Free energy of a sixteen-vertex model on the square lattice

Each edge of the infinite square lattice is empty (0) or carries a bond (1). A vertex has Boltzmann weight 2 with one bond or four bonds; 1 with two bonds at a right angle or three bonds; and is otherwise forbidden. Bound κ = lim Z^(1/N), where Z sums these weights on a rectangle of N vertices, with the outgoing edges free. The free energy per vertex is −kT ln κ.

Bounds are rounded outwards (lower ones down, upper ones up). Gaps and percentages come from the printed numbers.

Let λₙ and μₙ be the growth factors of Z per row on an open strip and on a cylinder, with rows of n vertices. Building Z column by column instead uses a matrix S that is symmetric, because the weights are mirror symmetric. Rayleigh's principle for S, with half of a strip as trial vector, gives κ^(n−m) ≥ λₙ/λₘ for even m < n, and tr Sⁿ gives κⁿ ≤ μₙ for even n (Calkin–Wilf).

Each growth factor is the top eigenvalue of a transfer matrix T, in which a row stands for the n edges that lead to the next. Rows equivalent under spatial symmetry form one class. Entry (i, j) sums the weights of all rows of class j that can follow one of class i. Rows that are forbidden, or that nothing can follow, are left out.

With no vertices a row is one free edge, so λ₀ = 2.
Strip of 1, on 0, 1: T = [4 5; 5 4], so λ₁ = 9.
Strip of 2, on 00, 01, 11: T = [8 20 13; 10 21 9; 13 18 10] has the characteristic factor x³ − 39x² − 73x + 485, so λ₂ ≈ 40.507.
Cylinder of 2, joined both ways round, on 00, 01, 11: T = [8 8 7; 4 11 4; 7 8 6] has the characteristic factor x³ − 25x² + 89x + 11, so μ₂ ≈ 20.668.
Strip of 3, on 000, 001, 010, 011, 101, 111: T = [16 40 20 52 24 34; 20 40 26 52 22 23; 20 52 16 36 34 20; 26 52 18 40 23 23; 24 44 34 46 12 17; 34 46 20 46 17 24] maps (2, 2, 2, 2, 2, 2) to (372, 366, 356, 364, 354, 374), so 354/2 ≤ λ₃ ≤ 374/2. Numerically, λ₃ ≈ 182.31.
Cylinder of 3, on 000, 001, 011, 111: T = [0 36 36 18; 12 32 38 10; 12 38 28 11; 18 30 33 14] maps (2, 2, 2, 2) to (180, 184, 178, 190), so 178/2 ≤ μ₃ ≤ 190/2. Numerically, μ₃ ≈ 91.042.
Strip of 4, on 0000, 0001, 0010, 0011, 0101, 0110, 0111, 1001, 1011, 1111: T = [32 80 80 104 96 52 136 52 124 89; 40 84 100 98 106 68 135 36 102 60; 40 100 84 104 112 36 86 62 139 51; 52 98 104 129 96 40 97 44 114 59; 48 106 112 96 113 46 85 58 86 38; 52 136 72 80 92 40 92 89 102 53; 68 135 86 97 85 46 101 60 97 55; 52 72 124 88 116 89 120 40 76 41; 62 102 139 114 86 51 97 38 73 43; 89 120 102 118 76 53 110 41 86 58] maps (2, 2, 2, 2, 2, 2, 2, 2, 2, 2) to (1690, 1658, 1628, 1666, 1576, 1616, 1660, 1636, 1610, 1706), so 1576/2 ≤ λ₄ ≤ 1706/2. Numerically, λ₄ ≈ 820.54.
Cylinder of 4, on 0000, 0001, 0011, 0101, 0111, 1111: T = [32 64 112 48 128 47; 16 96 96 56 119 26; 28 96 111 52 100 27; 24 112 104 55 76 18; 32 119 100 38 92 26; 47 104 108 36 104 34] maps (18, 17, 17, 16, 17, 18) to (7358, 6939, 7041, 6600, 6939, 7406), so 6939/17 ≤ μ₄ ≤ 7041/17. Numerically, μ₄ ≈ 410.44.

Each eigenvalue lies between a Rayleigh quotient and the largest ratio (Tv)ᵢ/vᵢ of a positive vector (Collatz–Wielandt), and what follows uses those enclosures unrounded, or the exact values. The table takes the best m, and gives the least gap so far in ln κ over the estimated entropy, Δ ≈ 1.12 per vertex.
n | m | κ ≥ | κ ≤ | gap/Δ | time
1 | 0 | 4.5000 | – | – | <0.01 s
2 | 0 | 4.5003 | 4.5463 | 0.91% | <0.01 s
3 | 2 | 4.5007 | – | 0.90% | <0.01 s
4 | 2 | 4.50076 | 4.50104 | 0.0056% | <0.01 s
5 | 4 | 4.50076 | – | 0.0056% | <0.01 s
6 | 4 | 4.5007639 | 4.5007666 | 5.4×10⁻⁵% | <0.01 s
7 | 6 | 4.5007639 | – | 5.4×10⁻⁵% | <0.01 s
8 | 6 | 4.500763951 | 4.500763983 | 6.3×10⁻⁷% | <0.01 s

Parity matters here: μ₃^(1/3) = 4.4986 is below κ. In ln κ, the row n = 4 lies 7.8×10⁻⁵% of Δ below the best lower bound and 0.0055% above the best upper one, whereas the naive λ₄^(1/4) = 5.352 lies 15% above the upper.

Altogether 1.5042471492 ≤ ln κ ≤ 1.5042471564. Averaging each vertex weight independently, like Pauling, gives κ ≈ 4 × 18/16 = 4.5000, whose logarithm lies 0.015% of Δ below the lower bound.